Two-dimensional H in a trap and in an electric field of 0.04, odd in x: bounding the mean square of z from both sides by a moment bootstrap

An electron moves in the xz plane at distance r from a nucleus of charge 1 fixed at the origin. A harmonic trap of frequency 0.1 is centred on the origin. An electric field of 0.04 is parallel to z. E is the lowest level that is odd in x. In atomic units
  H = −∇²/2 + V, with V = −1/r + z/25 + r²/200.
Take it as known from a trial state that E ≤ −0.190619. The trial state's other means are not bounds, however. The task is to bound the mean square of z in the exact state, without a basis set.

The configurations are |z| ≤ r. The lowest state is unique and has no nodes beyond those that its symmetry forces, so it is χ times a function of r and z, where χ = x. As ∇²χ = 0, ∇²(χf) = χΔf, where Δf = ∇²f + 2∇χ·∇f/χ. Then
  |∇r|² = 1, |∇z|² = 1, ∇r·∇z = z/r, Δr = 3/r, Δz = 0.
The quantity to bound is the mean of O = z². In the trial state, which comes from a large variational calculation, this mean is about 2.95 (computed).

Let ψ be the lowest state, ⟨X⟩ the mean of X with weight |ψ|², and g = ∇ ln(ψ/χ). For any function f, ⟨f(H − E)⟩ = 0, which after integrating by parts reads
  ⟨f|g|²/2 + f(V − E) − Δf/4⟩ = 0.
For any vector field Y, integrating by parts gives
  ⟨Y·g + div Y/2⟩ = 0,
where div includes the weight |χ|², so that div(h∇v) = ∇h·∇v + hΔv. Here Y and ∇f must stay bounded near the charges, have no jumps, and grow at most like a power, so that no boundary term is left. The bootstrap keeps a few of these identities, forgets that they come from a wave function, and allows any probability distribution of the configuration and of g that satisfies them. The bound is the most extreme mean of any allowed distribution. An identity that this distribution already satisfies can't improve it alone. One that it violates may not either, if other distributions tie with it. To prove a bound, add the identities with multipliers, so that f and Y become sums, and κ multiplies the virial theorem, ⟨|g|²/2 − V′/2⟩ = 0, where V′ is the derivative of V with respect to a dilation, which multiplies each term by its degree in length. Completing the square in g gives
  ⟨f(V − E) − κV′/2 − Δf/4 + div Y/2 − |Y|²/(2(f + κ))⟩ ≤ 0, provided that f ≥ 0 and f + κ ≥ 0.
As f ≥ 0, this stays true with E raised to −0.190619. Call the function in these brackets U. Then if O + U ≥ C everywhere, ⟨O⟩ ≥ C, and if O − U ≤ C everywhere, ⟨O⟩ ≤ C. “Proved” means that this was verified rigorously for all configurations by Bernstein subdivision. Proved bounds are rounded outwards. Limits are for ε → 0⁺, and a vanishing probability can still add to a mean that is large there. The distributions are rounded, so they meet even the kept identities only to within about 3% of their terms.

Each round scans a list of 27 simple identities (26 for the upper bound) for single additions, taking each f with its matching Y. It also looks for groups, by adding all the identities up to some degree and, if they gain, dropping the least useful in turn. It sets aside additions that gain too little, are numerically doubtful, or would bring more than 6 new identities or 14 in all. Of the rest it keeps the one with the largest estimate of ln(old gap/new gap)/(n + 1), even if another has a better bound. Here n is the number of identities added, and the gap is to the trial state's mean of O. Any other additions shown are picked afterwards, and only if their bounds are worse and don't nearly tie. The tests on the distributions also come afterwards, and play no part in the choice.

First the lower bound. Start with (1) and (2):
  (1) f = 1: ⟨|g|²⟩/2 − ⟨1/r⟩ + ⟨z⟩/25 + ⟨r²⟩/200 − E = 0.
  (2) Y = ∇r: ⟨∇r·g⟩ + 3⟨1/r⟩/2 = 0.
These alone give nothing beyond the range of O itself (computed).

Round 1. Some of the candidate identities:
  (3) Y = z∇r: ⟨z∇r·g⟩ + 2⟨z/r⟩ = 0.
  (4) Y = ∇z: ⟨∇z·g⟩ = 0.
  (5) Y = r∇r: ⟨r∇r·g⟩ + 2 = 0.
  (6) Y = z∇z: ⟨z∇z·g⟩ + 1/2 = 0.
Adding identities to those kept so far would give (computed):
  (3): no gain (meaning under about 1% of what is left to gain)
  (4): no gain
  (5): ⟨O⟩ ≥ 0.03
  (6): ⟨O⟩ ≥ 0.56
Keep (6). With f = 5 and Y = 4∇r + 1.3z∇z, ⟨O⟩ ≥ 0.5 is proved.
The allowed distribution with the smallest ⟨O⟩ is about this one (computed), which no wave function has:
  probability 0.6 at r = 2.49, z = −0.25 (at 96° to +z), with g = −0.8∇r + 0.065∇z
  probability 0.4 at r = 1.13, z = −1.13 (along −z), with g = −0.8∇r + 0.294∇z

Round 2. Some of the candidate identities, tested on this distribution with E = −0.190619:
  (4) as above.
    Here the left side is 0.525.
  (3) as above.
    Here the left side is 0.615 − 0.920 ≈ −0.305.
  (5) as above.
    Here the left side is −1.70 + 2.00 ≈ 0.30.
  (7) Y = r∇z: ⟨r∇z·g⟩ + ⟨z/r⟩/2 = 0.
    Here the left side is 0.712 − 0.230 ≈ 0.482.
  (8) The virial theorem, from ⟨[H, G]⟩ = 0 for the generator G of dilations: ⟨|g|²⟩/2 − ⟨1/r⟩/2 − ⟨z⟩/50 − ⟨r²⟩/200 = 0.
    Here the left side is 0.436 − 0.297 + 0.012 − 0.021 ≈ 0.130.
Adding identities to those kept so far would give (computed):
  (3), (4) and (5): ⟨O⟩ ≥ 1.15
  (7): ⟨O⟩ ≥ 0.64
  (8): ⟨O⟩ ≥ 0.73
Keep (3), (4) and (5). Leaving one of them out would give, for example (computed):
  (3) and (4) alone: ⟨O⟩ ≥ 0.74
  (4) and (5) alone: ⟨O⟩ ≥ 0.97
With f = 48 and Y = (32 + 2r + z)∇r + (4.5 + 2.5z)∇z, ⟨O⟩ ≥ 1.05 is proved.
One more round was tried, but did not end in a better proved bound.

Now the upper bound. Start with (1) and (2).
With f = 370 and Y = 250∇r, ⟨O⟩ ≤ 78 is proved.
The allowed distribution with the largest ⟨O⟩ is about this one (computed), which no wave function has:
  probability 1 at r = 8.7, z = −8.7 (along −z), with g = −0.676∇r
  probability 0.33ε at r = ε, z = ε (at the origin, along +z), with g = −0.676∇r

Round 1. Some of the candidate identities, tested on this distribution with E = −0.190619:
  (5) as above.
    Here the left side is −5.88 + 2.00 ≈ −3.88.
  (7) as above.
    Here the left side is 5.88 − 0.50 ≈ 5.38.
  (3) as above.
    Here the left side is 5.88 − 2.00 ≈ 3.88.
  (4) as above.
    Here the left side is 0.676.
Adding identities to those kept so far would give (computed):
  (5): ⟨O⟩ ≤ 47
  (7): ⟨O⟩ ≤ 19
  (3): ⟨O⟩ ≤ 47
  (3) and (7): ⟨O⟩ ≤ 10
  (4): ⟨O⟩ ≤ 40
Keep (3) and (7). With f = 314 and Y = (210 − 6.3z)∇r + 25r∇z, ⟨O⟩ ≤ 10.1 is proved.

Round 2. Some of the candidate identities:
  (9) f = r: ⟨r|g|²⟩/2 − 3⟨1/r⟩/4 − 1 + ⟨rz⟩/25 + ⟨r³⟩/200 − E⟨r⟩ = 0.
Adding identities to those kept so far would give (computed):
  (6): ⟨O⟩ ≤ 8.1
  (5) and (6): ⟨O⟩ ≤ 6.2
  (4): ⟨O⟩ ≤ 8.0
  (8): ⟨O⟩ ≤ 8.9
  (5): ⟨O⟩ ≤ 8.6
  (5) and (9): ⟨O⟩ ≤ 8.6
Keep (5) and (6). With f = 324 and Y = (216 + 5r − 8z)∇r + (25r − 3z)∇z, ⟨O⟩ ≤ 6.4 is proved.
The allowed distribution with the largest ⟨O⟩ is about this one (computed), which no wave function has:
  probability 0.767 at r = 2.76, z = −0.28 (at 96° to +z), with g = −0.716∇r − 0.216∇z
  probability 0.23 at r = 5, z = −5 (along −z), with g = −0.867∇r − 0.432∇z
  probability 0.003 at r = 10, z = 10 (along +z), with g = −0.574∇r − 0.679∇z
  probability 0.098ε at r = ε, z = ε (at the origin, along +z), with g = −0.667∇r

Round 3. Some of the candidate identities, tested on this distribution with E = −0.190619:
  (8) as above.
    Here the left side is 0.227 − 0.211 + 0.027 − 0.059 ≈ −0.016.
  (10) f = r²: ⟨r²|g|²⟩/2 − 2 − ⟨r⟩ + ⟨r²z⟩/25 + ⟨r⁴⟩/200 − E⟨r²⟩ = 0.
    Here the left side is 2.32 − 2.00 − 3.30 − 1.10 + 1.09 + 2.27 ≈ −0.72.
  (11) Y = r²∇r: ⟨r²∇r·g⟩ + 5⟨r⟩/2 = 0.
    Here the left side is −6.93 + 8.24 ≈ 1.31.
  (4) as above.
    Here the left side is −0.0137.
Adding identities to those kept so far would give (computed):
  (8): ⟨O⟩ ≤ 5.9
  (10) and (11): ⟨O⟩ ≤ 4.8
  (4): ⟨O⟩ ≤ 6.2
Keep (10) and (11). Leaving one of them out would give, for example (computed):
  (10) alone: no gain
With f = 431 + 2.7r² and Y = (289 + 6r − 8z + 4r²)∇r + (32.7r − 3z)∇z, ⟨O⟩ ≤ 4.87 is proved.
One more round was tried, but did not end in a better proved bound.

Together, 1.05 ≤ ⟨O⟩ ≤ 4.87.